Diffusion coefficient of a generalized exclusion process with up to 2 particles a site

Each site of an infinite chain holds 0 to 2 particles. Strings of adjacent sites change at these rates:
10 ⇌ 01: 1 both ways
11 ⇌ 02: 2 both ways
20 ⇌ 11: 2 both ways
21 ⇌ 12: 4 both ways
In equilibrium the sites are independent, and 0, 1, 2 have probabilities 4/7, 2/7, 1/7. Particles are conserved, so there is no gap: if nothing else is conserved, hydrodynamics predicts that a wave of small wave number k relaxes at the rate Dk². Bound the Green–Kubo coefficient D.

Bounds are rounded outwards (lower ones down, upper ones up). Percentages come from the printed bounds, and the one after “at least” is rounded down.

The density is 4/7, and the particle number's variance per site is χ = 26/49. By the Varadhan–Spohn formula, Dχ is the infimum of ΣPc(d + δG)². The sum is over the forward moves, of probability P, rate c and particle displacement d, and δG is the change in any weighted count G of local patterns. G = 0 gives Dχ ≤ (8/49) + (4/49)(2) + (4/49)(2) + (2/49)(4) = 32/49, so D ≤ 16/13.

Upper bounds. Let N count a pattern, with * for any site. Scaling one count optimally removes b²/A, where b = ΣPc·d·δG and A = ΣPc·δG². For G = N(12) − N(21), the flux Pc splits by (d, δG) as (1, −1): 288/2401, (1, 0): 792/2401, (1, 1): 352/2401, (1, 2): 136/2401. The distinct gains from a pattern of up to 3 sites that contains no 0, alone or less its mirror image:
G | b | A | D ≤
N(12) | 24/343 | 72/343 | 1.187
N(112) | 48/2401 | 0.1123 | 1.225
N(122) | 24/2401 | 696/16807 | 1.227
N(12) − N(21) | 48/343 | 1184/2401 | 1.156
N(112) − N(211) | 96/2401 | 0.1907 | 1.215
N(122) − N(221) | 48/2401 | 0.06147 | 1.219
Together, N(12) − N(21) and N(122) − N(221) have A = [[1184/2401,736/16807], [736/16807,7232/117649]] and b = (48/343, 48/2401). The weights −A⁻¹b = (−203/746, −49/373) remove b·A⁻¹b, and give D ≤ 1.155.

Lower bounds. Take other reversible rates a, of either sign, on the same moves, such that forward minus backward rates in a window equal h(window less its last site) − h(window less its first). Then ΣPa·δG = 0 for every G, and Cauchy–Schwarz gives Dχ ≥ (ΣPad)²/Σ(Pa²/c).
With each rule padded to 2 sites, take a = 1 for 10→01, 3 for 11→02, 3 for 20→11, 2 for 21→12. Then h = [1] + 3[2], where brackets test a pattern. So Dχ ≥ (36/49)²/(46/49), and D ≥ 324/299.
With each rule padded to 4 sites, take a = 4 for 0100→0010, 4 for 0101→0011, 3 for 0102→0012, 4 for 1100→1010, 4 for 1101→1011, 3 for 1102→1012, 3 for 2100→2010, 3 for 2101→2011, 2 for 2102→2012, 9 for 0110→0020, 11 for 0111→0021, 12 for 0112→0022, 8 for 1110→1020, 10 for 1111→1021, 11 for 1112→1022, 6 for 2110→2020, 8 for 2111→2021, 9 for 2112→2022, 9 for 0200→0110, 8 for 0201→0111, 6 for 0202→0112, 11 for 1200→1110, 10 for 1201→1111, 8 for 1202→1112, 12 for 2200→2110, 11 for 2201→2111, 9 for 2202→2112, 8 for 0210→0120, 13 for 0211→0121, 9 for 0212→0122, 13 for 1210→1120, 18 for 1211→1121, 14 for 1212→1122, 9 for 2210→2120, 14 for 2211→2121, 10 for 2212→2122. Then h = 4[*1*] − [*12] + 9[*2*] + 2[*21] + 3[*22] + [1*2] − 3[111] − 6[112] + 2[12*] + 3[121] − 3[122] + [2*1] + 3[2*2] − [21*] − 6[211] − 3[212] + 3[22*] − 3[221] − 6[222]. So Dχ ≥ (884/343)²/(10.90), and D ≥ 1.148.

Optimizing over all patterns, or all such rates, within a window:
sites | independent choices of a | D ≥ | D ≤ | seconds
2 | 2 | 1.085 | 1.1560 | <0.01
3 | 2 | 1.085 | 1.15347 | 0.01
4 | 8 | 1.1491 | 1.15313 | 0.1
5 | 16 | 1.1498 | 1.15308 | 0.7
6 | 54 | 1.15267 | – | 0.6

So 1.15267 ≤ D ≤ 1.15308, a width of 0.036% of the upper bound. The uncorrelated estimate G = 0 is too high by at least 6.7%. With the same rates at other densities (a on 5 sites, G on 4):
density | bound from G = 0 | D ≥ | D ≤
20/343 | 1.008 | 1.003 | 1.004
8/43 | 1.050 | 1.025 | 1.027
24/19 | 1.730 | 1.609 | 1.625
180/103 | 2.548 | 2.490 | 2.500